Valence bonds for a Heisenberg magnet on a graph of six sites and eight bonds

Site i has spin sᵢ and spin vector Sᵢ (ħ = 1). Enclose the lowest level E₀ of total spin 0, for
  (a) H = S₁·S₂ + S₂·S₃ + S₂·S₄ + S₃·S₄ + S₃·S₅ + S₃·S₆ + S₄·S₅ + S₄·S₆, with all spins 1/2
  (b) H = S₁·S₂ + 2S₂·S₃ + 2S₂·S₄ + S₃·S₄ + 2S₃·S₅ + 2S₃·S₆ + 2S₄·S₅ + 2S₄·S₆, with all spins 1/2
  (c) H = 4S₁·S₂ + 4S₂·S₃ + 4S₂·S₄ + 2S₃·S₄ + 3S₃·S₅ + 3S₃·S₆ + 3S₄·S₅ + 3S₄·S₆, with all spins 1/2
  (d) H = 2S₁·S₂ + S₂·S₃ + S₂·S₄ + S₃·S₄ + S₃·S₅ + S₃·S₆ + S₄·S₅ + S₄·S₆, with all spins 1/2

(a) Let (i j) be the singlet ↑ᵢ↓ⱼ − ↓ᵢ↑ⱼ. A basis is a = (1 2)(3 4)(5 6), b = (1 6)(2 3)(4 5), c = (1 2)(3 6)(4 5), d = (1 4)(2 3)(5 6), e = (1 6)(2 5)(3 4). The operator Tᵢⱼ = ½ − 2Sᵢ·Sⱼ is 1 minus the swap, and crossed bonds reduce by (1 3)(2 4) = (1 2)(3 4) + (1 4)(2 3). It turns a, b, c, d, e into
  T₁₂: 2a, −c, 2c, −a, −a
  T₂₃: −d, 2b, −b, 2d, −b
  T₂₄: a + d, b + e, −a − b − d − e, a + d, b + e
  T₃₄: 2a, −e, −a, −a, 2e
  T₃₅: a + c, b + e, a + c, −a − b − c − e, b + e
  T₃₆: −c, −c, 2c, a + b + c + d + e, a + b + c + d + e
  T₄₅: −c, 2b, 2c, −b, −b
  T₄₆: a + c, b + d, a + c, b + d, −a − b − c − d
Here H = 2 + K/2 with K = −T₁₂ − T₂₃ − T₂₄ − T₃₄ − T₃₅ − T₃₆ − T₄₅ − T₄₆, and
  Ka = −7a
  Kb = −7b + 2c − d − e
  Kc = 2b − 8c + d + e
  Kd = a − 5d
  Ke = a − 5e

The characteristic polynomial is x⁵ + 32x⁴ + 402x³ + 2484x² + 7565x + 9100 = (x + 5)²(x + 7)(x² + 15x + 52). The lowest root is −15/2 − √17/2 ≈ −9.5616. Hence E₀ = −7/4 − √17/4 ≈ −2.7808. The best single pairing, (1 2)(3 6)(4 5), has −9/4, so resonance supplies about 19% of E₀.

(b) Here H = 7/2 + K/2 with K = −T₁₂ − 2T₂₃ − 2T₂₄ − T₃₄ − 2T₃₅ − 2T₃₆ − 2T₄₅ − 2T₄₆, and
  Ka = −10a
  Kb = −14b + 3c − 2d − 3e
  Kc = −a + 4b − 14c + 2d + 2e
  Kd = −10d
  Ke = a − 8e

The characteristic polynomial is x⁵ + 56x⁴ + 1228x³ + 13232x² + 70240x + 147200 = (x + 8)(x + 10)²(x² + 28x + 184). The lowest root is −14 − 2√3 ≈ −17.4641. Hence E₀ = −7/2 − √3 ≈ −5.2321. The best single pairing, (1 2)(3 6)(4 5), has −15/4, so resonance supplies about 28% of E₀.

(c) Here H = 13/2 + K/2 with K = −4T₁₂ − 4T₂₃ − 4T₂₄ − 2T₃₄ − 3T₃₅ − 3T₃₆ − 3T₄₅ − 3T₄₆, and
  Ka = −22a
  Kb = −24b + 7c − 3d − 5e
  Kc = 8b − 26c + 4d + 4e
  Kd = 2a − 18d
  Ke = 4a − 14e

The characteristic polynomial is x⁵ + 104x⁴ + 4224x³ + 84016x² + 820208x + 3148992 = (x + 14)(x + 18)(x + 22)(x² + 50x + 568). The lowest root is −25 − √57 ≈ −32.5498. Hence E₀ = −6 − √57/2 ≈ −9.7749. The best single pairing, (1 2)(3 5)(4 6), has −15/2, so resonance supplies about 23% of E₀.

(d) Here H = 9/4 + K/2 with K = −2T₁₂ − T₂₃ − T₂₄ − T₃₄ − T₃₅ − T₃₆ − T₄₅ − T₄₆, and
  Ka = −9a
  Kb = −7b + 3c − d − e
  Kc = 2b − 10c + d + e
  Kd = 2a − 5d
  Ke = 2a − 5e

The characteristic polynomial is x⁵ + 36x⁴ + 502x³ + 3396x² + 11185x + 14400 = (x + 5)²(x + 9)(x² + 17x + 64). The lowest root is −17/2 − √33/2 ≈ −11.3723. Hence E₀ = −2 − √33/4 ≈ −3.4361. The best single pairing, (1 2)(3 5)(4 6), has −3, so resonance supplies about 13% of E₀.